Uncertainty principles compared for a three-term power-law potential in three dimensions

(a) A particle in three dimensions has H = −∇² + V with V = 2r² − r + 6/r² (ħ²/2m = 1). E₀ is its lowest energy with angular momentum ℓ = 2. Find which inequalities for the kinetic energy T bound E₀, and how well.
(b) As in (a), with V = 2r² − 9r + 6/r².

Bounds are rounded outwards (lower ones down, upper ones up). Gaps and percentages come from the rounded numbers as printed.

(a) Writing ψ = r²Yf(r), with Y a spherical harmonic, makes f a radial function in 7 dimensions, with ∇²f = f″ + 6f′/r and weight r⁶.

The radial field r^q has divergence (q + 6)r^(q − 1), so Cauchy–Schwarz gives 4T⟨r^(2q)⟩ ≥ (q + 6)²⟨r^(q − 1)⟩². The power means ⟨r^k⟩^(1/k) grow with k.

Hardy, q = −1. T ≥ (25/4)⟨1/r²⟩, so H ≥ U = 2r² − r + 49/(4r²), and
  r²(U − 331/40) = 2r⁴ − r³ − 331r²/40 + 49/4 = (r − 13/8)²(2r² + 11r/2 + 371/160) + 2(r − 559/320)² + 153/6400 ≥ 0
gives E₀ ≥ 331/40 = 8.275.

Coulomb, q = 0. With s = 1/⟨1/r⟩, T ≥ 9/s². But ⟨r⟩ ≥ s points the wrong way for −r, so the minimum of 2s² − s + 15/s², about 9.267, is not shown to be a bound.

Heisenberg, q = 1. With s = √⟨r²⟩, T ≥ 49/(4s²), while ⟨r²⟩ = s², ⟨r⟩ ≤ s and ⟨1/r²⟩ ≥ 1/s². So ⟨H⟩ ≥ F = 2s² − s + 73/(4s²), and
  s²(F − 103/10) = 2s⁴ − s³ − 103s²/10 + 73/4 = 2(s² − s/4 − 14/5)² + (31/40)(s − 56/31)² + 127/3100 ≥ 0
gives E₀ ≥ 103/10 = 10.3.

Upper bound. The mean energy of any trial state is at least E₀. The state f = r e^(−a²r²/2) has ⟨rⁿ⁺²⟩/⟨rⁿ⟩ = (n + 9)/(2a²) and ⟨r⟩ = 128/(35√π·a), and kinetic energy 39a²/14. So ⟨H⟩ = 39a²/14 + 9/a² − 128/(35√π·a) + 12a²/7, which has a minimum near a = 1.15, and a = 7/6 gives E₀ ≤ 91/24 + 324/49 − 768/(245√π) + 7/3 < 10.969.

So 10.300 ≤ E₀ ≤ 10.969, a gap of 12% of the height above the bottom of the well (5.38). Numerically (uncertified) E₀ ≈ 10.9619. On the same scale the lower bounds 8.275 and 10.300 miss it by 50% and 12%, and the upper by 0.13%.

(b) Hardy, q = −1. T ≥ (25/4)⟨1/r²⟩, so H ≥ U = 2r² − 9r + 49/(4r²), and
  r²(U + 323/40) = 2r⁴ − 9r³ + 323r²/40 + 49/4 = 2(r² − 9r/4 − 7/8)² + (81/56)(r − 49/18)² + r²/280 ≥ 0
gives E₀ ≥ −323/40 > −8.08.

Coulomb, q = 0. With s = 1/⟨1/r⟩, T ≥ 9/s². But ⟨r⟩ ≥ s points the wrong way for −9r, so the minimum of 2s² − 9s + 15/s², about −7.669, is not shown to be a bound.

Heisenberg, q = 1. With s = √⟨r²⟩, T ≥ 49/(4s²), while ⟨r²⟩ = s², ⟨r⟩ ≤ s and ⟨1/r²⟩ ≥ 1/s². So ⟨H⟩ ≥ F = 2s² − 9s + 73/(4s²), and
  s²(F + 289/40) = 2s⁴ − 9s³ + 289s²/40 + 73/4 = 2(s² − 9s/4 − 5/4)² + (21/10)(s − 75/28)² + 13/224 ≥ 0
gives E₀ ≥ −289/40 > −7.23.

Upper bound. The state f = r e^(−a²r²/2) has ⟨rⁿ⁺²⟩/⟨rⁿ⟩ = (n + 9)/(2a²) and ⟨r⟩ = 128/(35√π·a), and kinetic energy 39a²/14. So ⟨H⟩ = 39a²/14 + 9/a² − 1152/(35√π·a) + 12a²/7, which has a minimum near a = 0.785, and a = 3/4 gives E₀ ≤ 351/224 + 16 − 1536/(35√π) + 27/28 < −6.22.

A more flexible state does better. Take f = (1 − r/5)φ with φ = r⁷ e^(−7r/2), so that f′/φ = 7r/10 − 51/10 + 7/r. Averaging over the normalized φ², ⟨rⁿ⁺¹⟩/⟨rⁿ⟩ = (n + 21)/7, so ⟨1/r²⟩ = 49/380, ⟨1/r⟩ = 7/20, ⟨r⟩ = 3, ⟨r²⟩ = 66/7, ⟨r³⟩ = 1518/49 and ⟨r⁴⟩ = 36432/343. Then
  norm = ⟨r²/25 − 2r/5 + 1⟩ = 66/175 − 6/5 + 1 = 31/175
  kinetic = ⟨49r²/100 − 357r/50 + 3581/100 − 357/(5r) + 49/r²⟩ = 231/50 − 1071/50 + 3581/100 − 2499/100 + 2401/380 = 643/1900
  potential = ⟨2r⁴/25 − 29r³/25 + 28r²/5 − 9r + 6/25 − 12/(5r) + 6/r²⟩ = 72864/8575 − 44022/1225 + 264/5 − 27 + 6/25 − 21/25 + 147/190 = −95499/65170
and E₀ ≤ (643/1900 − 95499/65170)/(31/175) < −6.36.

So −7.23 ≤ E₀ ≤ −6.36, a gap of 33% of the height above the bottom of the well (2.66). Numerically (uncertified) E₀ ≈ −6.389. On the same scale the lower bounds −8.08 and −7.23 miss it by 64% and 32%, and the upper bounds −6.22 and −6.36 by 6.4% and 1.1%.